Handy–Bessis bounds for the potential 0.5/r + 5r + 0.25r² (three dimensions, ℓ = 1)

A particle in three dimensions has H = ½p² + V(r), with V = 0.5/r + 5r + 0.25r² and ħ = m = 1. Its angular momentum is ℓ = 1. Bound the lowest level of this sector, E₀.

Bounds, including derived ones, are rounded outwards (lower ones down, upper ones up). Widths and widening factors come from the printed numbers.

The reduced radial function u obeys −0.5u″ + Uu = Eu, with U = r⁻² + 0.5r⁻¹ + 5r + 0.25r², and vanishes at the origin like r². The lowest state has no node, so μₜ = ∫rᵗ Gu dr, with G = r², are the moments of a positive measure. For a test function Gh, (H − E)Gh = GR with
  R = −0.5h″ − 2r⁻¹h′ + (0.25r² + 5r + 0.5r⁻¹ − E)h.
At E = E₀, ∫GRu dr = 0. Taking h = rᵗ gives
  0.25μₜ₊₂ + 5μₜ₊₁ − Eμₜ + 0.5μₜ₋₁ − 0.5t(t + 3)μₜ₋₂ = 0
With μ₀ = 1, in terms of E, μ₁ and μ₋₁,
  μ₂ = 4E − 20μ₁ − 2μ₋₁
  μ₃ = −2 − 80E + 400μ₁ + 4Eμ₁ + 48μ₋₁
  μ₄ = 60 + 1600E + 16E² − 8002μ₁ − 160Eμ₁ − 960μ₋₁ − 8Eμ₋₁
  μ₅ = −1200 − 32016E − 640E² + 160116μ₁ + 4800Eμ₁ + 16E²μ₁ + 19204μ₋₁ + 352Eμ₋₁

Their Hankel matrix must be positive, also when weighted by r⁻¹. For instance,
  μ₂ − μ₁² = 4E − 20μ₁ − 2μ₋₁ − μ₁² ≥ 0
  μ₁μ₃ − μ₂² = −16E² − 2μ₁ + 80Eμ₁ + 16Eμ₋₁ + 4Eμ₁² − 32μ₁μ₋₁ − 4μ₋₁² ≥ 0
Where that fails, some h has R > 0, which the integral above forbids at E₀. At E = 7.5,
  h = r² − 4r + 4.3
  h′ = 2r − 4
  h″ = 2
  R = 0.25r⁴ + 4r³ − 26.425r² + 52r − 39.25 + 10.15r⁻¹
R is positive for r > 0, with minimum 0.12 at r ≈ 2.02. As h > 0 too, the local energy E + R/h exceeds E, and E₀ > 7.5 (Barta).
At E = 8.8,
  h = r⁶ − 12r⁵ + 57.3r⁴ − 134r³ + 145.5r² − 37r − 33
  h′ = 6r⁵ − 60r⁴ + 229.2r³ − 402r² + 291r − 37
  h″ = 30r⁴ − 240r³ + 687.6r² − 804r + 291
  R = 0.25r⁸ + 2r⁷ − 54.475r⁶ + 359.1r⁵ − 1170.865r⁴ + 2166.1r³ − 2342.85r² + 1439.35r − 455.6 + 57.5r⁻¹
R is positive for r > 0, with minimum 0.083 at r ≈ 1.20. Here h changes sign at r ≈ 2.09. Kept only where h < 0, so that hR < 0, the test function is a trial state of energy below E, so E₀ < 8.8.
The table has the best bounds found as more moments are used, each with an exactly checked h. Diagonalization guides the search for E. The interval's width is relative to the first excitation energy in this sector, E₁ − E₀ ≈ 3.78.

moments up to | matrix size | E₀ | width | seconds
r² | 2 | ≥ 3.1 | — | 0.02
r⁴ | 3 | ≥ 7.6 | — | 0.02
r⁶ | 4 | [8.27, 11.2] | 0.78 | 0.03
r⁸ | 5 | [8.36, 8.76] | 0.11 | 0.03
r¹⁰ | 6 | [8.59, 8.702] | 0.030 | 0.03
r¹² | 7 | [8.6494, 8.668] | 0.0049 | 0.04
r¹⁴ | 8 | [8.6498, 8.6547] | 0.0013 | 0.05
r¹⁶ | 9 | [8.65199, 8.65252] | 1.4×10⁻⁴ | 0.06
r²⁰ | 11 | [8.6524106, 8.652424] | 3.5×10⁻⁶ | 0.09
r²⁴ | 13 | [8.65241421, 8.65241455] | 9.0×10⁻⁸ | 0.1

With moments up to r¹⁰: leaving out the matrix weighted by r⁻¹ widens the interval to [8.16, 13.4], by a factor of 47. Any positive factor may multiply both the measure and the test function, which changes the recursion. With moments up to r¹⁰, and factors scaled to the diagonalized state's size:

factor | E₀ | width
exp(−r) | [8.644, 8.668] | 0.0063
exp(−2r) | [8.646, 8.6542] | 0.0022
exp(−6r) | [8.646, 8.6532] | 0.0019
exp(−0.4r²) | ≤ 82.0 | —
exp(−r²) | ≤ 8.652464 | —
exp(−3r²) | ≤ 8.85 | —

With the factor exp(−6r),
  R = −0.5h″ + (6 − 2r⁻¹)h′ + (0.25r² + 5r − 18 + 12.5r⁻¹ − E)h
  0.25μₜ₊₂ + 5μₜ₊₁ − [18 + E]μₜ + 0.5(12t + 25)μₜ₋₁ − 0.5t(t + 3)μₜ₋₂ = 0
At E = 8.62,
  h = r⁶ + 20r⁵ − 10r⁴ + 19r³ + r² + 1.8r + 0.3
  h′ = 6r⁵ + 100r⁴ − 40r³ + 57r² + 2r + 1.8
  h″ = 30r⁴ + 400r³ − 120r² + 114r + 2
  R = 0.25r⁸ + 10r⁷ + 70.88r⁶ − 529.15r⁵ + 1184.45r⁴ − 1265.33r³ + 701.955r² − 192.916r + 20.314 + 0.15r⁻¹
R is positive for r > 0, with minimum 0.037 at r ≈ 0.763. Also h > 0, so E₀ > 8.62.
At E = 8.654,
  h = r⁸ − 3r⁷ + 0.5r⁶ − 5.6r⁵ − 4.4r⁴ − 4.64r³ − 2.5r² − 0.923r − 0.1429
  h′ = 8r⁷ − 21r⁶ + 3r⁵ − 28r⁴ − 17.6r³ − 13.92r² − 5r − 0.923
  h″ = 56r⁶ − 126r⁵ + 15r⁴ − 112r³ − 52.8r² − 27.84r − 5
  R = 0.25r¹⁰ + 4.25r⁹ − 41.529r⁸ + 141.562r⁷ − 249.927r⁶ + 255.3524r⁵ − 158.0474r⁴ + 62.34381r³ − 17.935725r² + 4.397142r − 0.7666434 + 0.05975r⁻¹
R is positive for r > 0, with minimum 9.2×10⁻⁴ at r ≈ 0.676. Here h changes sign at r ≈ 3.47, so E₀ < 8.654.

moments up to | E₀ with this factor | width | seconds
r² | ≥ −1.7 | — | 0.02
r⁴ | [4.8, 22.2] | 4.6 | 0.03
r⁶ | [8.32, 10.1] | 0.47 | 0.02
r⁸ | [8.630, 8.73] | 0.026 | 0.03
r¹⁰ | [8.646, 8.6532] | 0.0019 | 0.04
r¹² | [8.652379, 8.65289] | 1.4×10⁻⁴ | 0.04
r¹⁴ | [8.652382, 8.6524187] | 9.7×10⁻⁶ | 0.05
r¹⁶ | [8.65241396, 8.6524164] | 6.5×10⁻⁷ | 0.06
r²⁰ | [8.65241441, 8.65241442] | 2.6×10⁻⁹ | 0.09

Perturbation theory about the Coulomb potential −4/r, whose lowest state is r² exp(−2r), multiplies that state by 1 + h₁ + h₂ + …, with
  h₁ = (216r − 129r² − 4r³)/96
  h₂ = (230310r² − 218040r³ + 78615r⁴ + 5232r⁵ + 80r⁶)/92160
Its partial sums, of the terms as rounded, compare with the best bounds on E₀ as follows.

order | energy term | sum | (sum − nearer bound)/(E₁ − E₀)
0 and 1 | 295/32 ≈ 9.219 | 9.219 | 0.15
2 | −2427/1024 ≈ −2.370 | 6.849 | −0.48
3 | ≈ 12.764 | 19.613 | 2.9
4 | ≈ −102.101 | −82.488 | −24

Let E* be the lowest level for ℓ = 2. With test functions r³ exp(−6r) h,
  R = −0.5h″ + (6 − 3r⁻¹)h′ + (0.25r² + 5r − 18 + 18.5r⁻¹ − E)h
  0.25μₜ₊₂ + 5μₜ₊₁ − [18 + E]μₜ + 0.5(12t + 37)μₜ₋₁ − 0.5t(t + 5)μₜ₋₂ = 0
  μ₂ = 72 + 4E − 20μ₁ − 74μ₋₁
  μ₃ = −1538 − 80E + 472μ₁ + 4Eμ₁ + 1492μ₋₁
  μ₄ = 35972 + 2176E + 16E² − 11002μ₁ − 160Eμ₁ − 35168μ₋₁ − 296Eμ₋₁
At E = 10.7,
  h = r⁶ + 20r⁵ − 15r⁴ + 20r³ + 1.1r + 0.37
  h′ = 6r⁵ + 100r⁴ − 60r³ + 60r² + 1.1
  h″ = 30r⁴ + 400r³ − 180r² + 120r
  R = 0.25r⁸ + 10r⁷ + 67.55r⁶ − 589.5r⁵ + 1467.5r⁴ − 1711.225r³ + 1005.5925r² − 269.72r + 16.331 + 3.545r⁻¹
R is positive for r > 0, with minimum 0.087 at r ≈ 0.884. Also h > 0, so E* > 10.7.
At E = 10.82,
  h = r⁶ − 6.3r⁵ + 12r⁴ − 13.4r³ + 7.6r² − 2.48r + 0.319
  h′ = 6r⁵ − 31.5r⁴ + 48r³ − 40.2r² + 15.2r − 2.48
  h″ = 30r⁴ − 126r³ + 144r² − 80.4r + 15.2
  R = 0.25r⁸ + 3.425r⁷ − 57.32r⁶ + 292.716r⁵ − 749.49r⁴ + 1091.068r³ − 936.45225r² + 465.6686r − 123.15358 + 13.3415r⁻¹
R is positive for r > 0, with minimum 0.0091 at r ≈ 1.37. Here h changes sign at r ≈ 0.260 and 4.05, so E* < 10.82.
Moments up to r²⁰ put E* in [10.73755277, 10.73755280], and E* − E₀ in [2.08513835, 2.08513839].